Ising model on the pyrochlore lattice: how to share the energy among clusters

The infinite pyrochlore lattice has sites (0,0,0), (1,1,0), (1,0,1), (0,1,1), repeated with periods (2,2,0), (2,0,2) and (0,2,2), with metric R² = x² + y² + z². Each site has a spin σ = ±1, and H = Σ J σᵢσⱼ, counting each pair once, with couplings labelled by symmetry class.

class | R² | example | pairs per site
1 | 2 | (0,0,0) to (1,1,0) | 3
3 | 8 | (0,0,0) to (−2,2,0), no site at its midpoint | 3
3′ | 8 | (0,0,0) to (2,2,0), a site at its midpoint | 3

Bound the ground-state energy per site, E₀, for (J₁, J₃, J₃′) = (4, −4, 1), (−10, 7, 7) and (6, 3, 1).

With spatial averages C = ⟨σᵢσⱼ⟩, the energy per site is E = 3J₁C₁ + 3J₃C₃ + 3J₃′C₃′. If a cluster's energy ε averages to E over its symmetry images, then E₀ ≥ min ε. Equal shares divide each coefficient by the number of such terms in the cluster. Optimized shares, from a linear program, move weight between terms that are congruent under the lattice's symmetries. Consistent marginals also allow differences of congruent products that are not in H, which average to zero too. Every bound is checked exactly on all states. The clusters need not be nested, and a site's letter also stands for its value.

sites | cluster | terms in C₁, C₃, C₃′ | states up to symmetry
7 | a (0,0,0), b (1,1,0), c (2,2,0), d (1,0,1), e (0,1,1), f (2,0,2), g (0,2,2) | 9, 3, 3 | 40
8 | a (2,1,−1), b (0,0,0), c (1,1,0), d (2,2,0), e (2,−1,1), f (1,0,1), g (0,1,1), k (2,0,2) | 12, 2, 4 | 84
10 | a (0,−1,−1), b (2,1,−1), c (0,0,0), d (1,1,0), e (2,2,0), f (2,−1,1), g (1,0,1), k (0,1,1), l (2,0,2), m (0,2,2) | 14, 6, 6 | 312
12 | a (2,0,−2), b (3,0,−1), c (2,1,−1), d (2,−2,0), e (3,−1,0), f (0,0,0), g (4,0,0), k (1,1,0), l (2,2,0), m (2,−1,1), o (1,0,1), p (2,0,2) | 18, 9, 6 | 414

The 7-site cluster can be checked by hand. The table below lists its states up to symmetry and a flip of all spins, with their sums of the terms in C₁, C₃, C₃′, and their energies.
For (4, −4, 1), equal shares for (C₁, C₃, C₃′) are (4/3, −4, 1), which gives ε₁ ≥ −49/3. Adding (5/21)(bc + df + eg) − (10/21)(bd + be + de) + (5/21)(ab + ad + ae), which averages to 0, gives ε₁′ ≥ −111/7.
For (−10, 7, 7), equal shares are (−10/3, 7, 7), which gives ε₂ ≥ −92/3. Adding −(5/3)(bc + df + eg) + (5/3)(ab + ad + ae), which averages to 0, gives ε₂′ ≥ −24.
For (6, 3, 1), equal shares are (2, 3, 1), which gives ε₃ ≥ −12. Adding −(bc + df + eg) + (ab + ad + ae), which averages to 0, gives ε₃′ ≥ −10.

abcdefg | sums of its terms | 3ε₁ | 7ε₁′ | 3ε₂ | 3ε₂′ | ε₃ | ε₃′
+++++++ | 9, 3, 3 | 9 | 21 | 36 | 36 | 30 | 30
++++++− | 7, −1, 1 | 43 | 97 | −70 | −60 | 12 | 14
+++++−− | 5, −1, −1 | 29 | 61 | −92 | −72 | 6 | 10
++++−++ | 1, 3, 3 | −23 | −47 | 116 | 116 | 14 | 14
++++−+− | 3, −1, 1 | 27 | 73 | −30 | −40 | 4 | 2
++++−−+ | −1, −1, 1 | 11 | 29 | 10 | 20 | −4 | −2
++++−−− | 1, −1, −1 | 13 | 37 | −52 | −52 | −2 | −2
+++−−++ | −3, 3, 3 | −39 | −91 | 156 | 156 | 6 | 6
+++−−+− | −1, −1, 1 | 11 | 29 | 10 | 0 | −4 | −6
+++−−−− | 1, −1, −1 | 13 | 37 | −52 | −72 | −2 | −6
++−++−− | 3, 3, −3 | −33 | −87 | −30 | 0 | 12 | 18
++−+−−+ | −3, −1, −1 | −3 | −7 | −12 | 8 | −10 | −6
++−+−−− | −1, 3, −3 | −49 | −111 | 10 | 20 | 4 | 6
++−−−++ | −5, −1, 1 | −5 | −15 | 50 | 60 | −12 | −10
++−−−+− | −3, −1, −1 | −3 | −7 | −12 | −12 | −10 | −10
++−−−−− | −1, 3, −3 | −49 | −111 | 10 | 0 | 4 | 2
+−+−−++ | −3, 3, 3 | −39 | −111 | 156 | 156 | 6 | 6
+−+−−+− | −1, −1, 1 | 11 | 9 | 10 | 0 | −4 | −6
+−+−−−− | 1, −1, −1 | 13 | 17 | −52 | −72 | −2 | −6
+−−−−−− | 3, 3, −3 | −33 | −87 | −30 | −60 | 12 | 6

For (4, −4, 1), take σ = −1 only at (0,0,0), (−2,2,0), (3,3,0), (1,0,1), (0,1,1), (3,2,1), (2,3,1), (0,−2,2), (1,−1,2), (−2,0,2), (−1,1,2), (0,−1,3), (−1,0,3), (2,1,3), (1,2,3), (1,1,4), with periods (4,4,0), (4,0,4), (0,4,4) (32-site cell). Its moments (C₁, C₃, C₃′) are (0, 1, −1), so E₀ ≤ −15. The table gives a lowest state of each cluster under equal shares, and its lower bounds. Gaps, in brackets, are relative to the ordering energy (a uniformly random configuration’s energy minus this one’s), 15. An entry “same” repeats the bound to its left.

sites | lowest state | equal | optimized | marginals
7 | ++−+−−− | −49/3 (8.9%) | −111/7 (5.7%) | same
8 | +++−+−−− | −19 (27%) | −17 (13%) | −15
10 | ++++−+−−−− | −117/7 (11%) | −15 | same
12 | ++++−+−−−++− | −49/3 (8.9%) | −111/7 (5.7%) | same

So E₀ = −15. On 7 sites equal shares pick ++−+−−−, which, averaged over the cluster's symmetries, gives ⟨ab⟩ = 1/3 but ⟨bc⟩ = −1/3, although these are congruent. On 8 sites optimized shares still allow +++−+−−− (2/3) and ++−++−++ (1/3), which give ⟨af⟩ = −1/3 but ⟨ab⟩ = 1.

For (−10, 7, 7), take σ = −1 only where y ≡ 0, 3 mod 4 (8-site cell). Its moments are (1/3, −1/3, −1/3), so E₀ ≤ −24. Gaps, in brackets, are relative to the ordering energy, 24.

sites | lowest state | equal | optimized | marginals
7 | +++++−− | −92/3 (28%) | −24 | same
8 | ++++−++− | −41 (71%) | −31 (29%) | −216/7 (29%)
10 | +++++−−−−− | −188/7 (12%) | −24 | same
12 | +++++−−−+−−− | −86/3 (19%) | −24 | same

So E₀ = −24.

For (6, 3, 1), take σ = −1 only where 2x + y ≡ 0, 1 mod 4 (8-site cell). Its moments are (−1/3, −1/3, −1/3), so E₀ ≤ −10. Gaps, in brackets, are relative to the ordering energy, 10.

sites | lowest state | equal | optimized | marginals
7 | ++−−−++ | −12 (20%) | −10 | same
8 | +++−−−−+ | −15 (50%) | same | −38/3 (27%)
10 | ++−+−−+−++ | −82/7 (17%) | −10 | same
12 | ++−+−−−+++−+ | −12 (20%) | −10 | same

So E₀ = −10.

The linear programs for the two largest clusters took 0.1 s on 10 sites and 0.1 s on 12 sites.